Two-mode Dicke model of 2 + 20 qubits with a direct dipole coupling

Qubits with Pauli matrices X, Y, Z form groups of N = 2 and 20, and Σₛ sums over group s. They couple to two untruncated modes through q = a + a†, q′ = b + b† and yₛ = ΣₛXᵢ/√Nₛ. In units of a's quantum,
H = a†a + 2.25b†b + Σ₁Zᵢ + 2Σ₂Zᵢ + 0.4qy₁ + 0.25qy₂ − 0.6q′y₁ + 0.6q′y₂ − 0.1y₁y₂.
Enclose the ground energy E over all spin sectors, and ⟨q²⟩.

Bounds and percentage ranges are rounded outwards (lower ends down, upper ends up), and product states' energies are rounded up. Gaps and percentage errors come from the printed numbers.

With |A|² = A†A, a†a = |a − a†|²/4 + q²/4 − 1/2, so the commuting coordinates x = (q, q′, y₁, y₂) have the potential xᵀKx/4, with K = [1, 0, 0.8, 0.5; 0, 2.25, −1.2, 1.2; 0.8, −1.2, 0, −0.2; 0.5, 1.2, −0.2, 0]. The qubits' splittings are Δ = 2, 4. If each group were an oscillator (Holstein–Primakoff), the squared frequencies would be the eigenvalues of diag(1, 2.25, 2, 4)(K + diag(0, 0, 2, 4)), so z⁴ − 26.0625z³ + 168.2725z² − 285.4155z + 90.6228 = 0 and z ≈ 0.411, 2.00, 6.41, 17.2. The unrounded roots estimate E as (Σ√z − 9.25)/2 − 42 ≈ −42.2559. A product state with ⟨X⟩ = 0, 0, and each mode in its best Gaussian state, gives E ≤ −42.0000. Ritz's method on 19488 permutation-symmetric states about it gives E ≤ −42.2329, a gain of C ≈ 0.233.

From below, subtract |A|²/4 for one operator A on each mode and each qubit, as if the ground state were a Gaussian in x.
For a: A = (a − a†) + 0.895q + 0.025q′ + 0.304y₁ + 0.103y₂. Its commutator leaves (0.895 − 1)/2 = −0.0525.
For b: A = 1.5(b − b†) + 0.038q + 1.392q′ − 0.459y₁ + 0.296y₂. Its commutator leaves (2.088 − 2.25)/2 = −0.081.
For a qubit of group 1: A = −icY + 1.51(X − y₁/√2) + (0.393q − 0.396q′ + 1.404y₁ − 0.021y₂)/√2. Its own X has the weight 1.51 + (1.404 − 1.51)/2 = 1.457, so c = 2/1.457 ≈ 1.37268 makes the commutator supply Z. In the sum over the group, Σ(X − y/√N)² = N − y² and its cross terms cancel, so the group costs 2(c² + 1.51²)/4 ≤ 2.0822.
For a qubit of group 2: A = −icY + 2.003(X − y₂/√20) + (0.205q + 0.393q′ − 0.033y₁ + 1.978y₂)/√20. Its own X has the weight 2.003 + (1.978 − 2.003)/20 = 2.00175, so c = 4/2.00175 ≈ 1.99825, and the cost is 20(c² + 2.003²)/4 ≤ 40.0251.
Let W's rows be the linear forms in x that end each A. What is left of K is
K + diag(0, 0, 1.51², 2.003²) − WᵀW = [0.001057, −0.000208, 0.000355, −0.00067; −0.000208, 0.000446, 0.000281, −0.000277; 0.000355, 0.000281, 0.004698, −0.00069; −0.00067, −0.000277, −0.00069, 0.000859].
That is positive semidefinite, with the nonzero pivots 0.0011, 4.1e-4, 0.0043, 1.9e-5, so E ≥ −0.0525 − 0.081 − 2.0822 − 40.0251 = −42.2408.

With more digits, and with parts of W left out:
restriction | lower bound | gap/C | time
no x in the modes' A (adiabatic) | −43.627 | 6.0 | 20 ms
W diagonal | −43.624 | 6.0 | 20 ms
no q or q′ in the qubits' A | −42.582 | 1.5 | 20 ms
no y in the modes' A | −42.394 | 0.69 | 20 ms
no restriction | −42.2387 | 0.025 | 20 ms
The oscillator estimate is too low by 7.3% to 9.9% of C.

Re-optimized squares give H + 0.05q² ≥ −42.1798 and H − 0.05q² ≥ −42.3083. Subtracting E ≤ −42.2329 and dividing shows 1.062 ≤ ⟨q²⟩ ≤ 1.508 in the ground state, where a's vacuum has 1.

With one thing changed, and C taken afresh in each row:
change | product state's ⟨X⟩ | its energy | oscillator estimate | E | gap/C
mode–qubit couplings × 0.25 | 0, 0 | −42.000000 | −42.014580 | [−42.014541, −42.014525] | 0.0011
× 0.5 | 0, 0 | −42.00000 | −42.05500 | [−42.05444, −42.05421] | 0.0042
× 0.75 | 0, 0 | −42.0000 | −42.1293 | [−42.1258, −42.1244] | 0.011
× 1.5 | 0.732, −0.039 | −42.149 | unstable | [−42.708, −42.639] | 0.14
× 2 | 0.942, −0.332 | −43.387 | unstable | [−44.091, −43.812] | 0.66
each N × 4 | 0, 0 | −168.0000 | −168.2559 | [−168.2507, −168.2480] | 0.011
each N × 20 | 0, 0 | −840.00000 | −840.25592 | [−840.25482, −840.25411] | 0.0028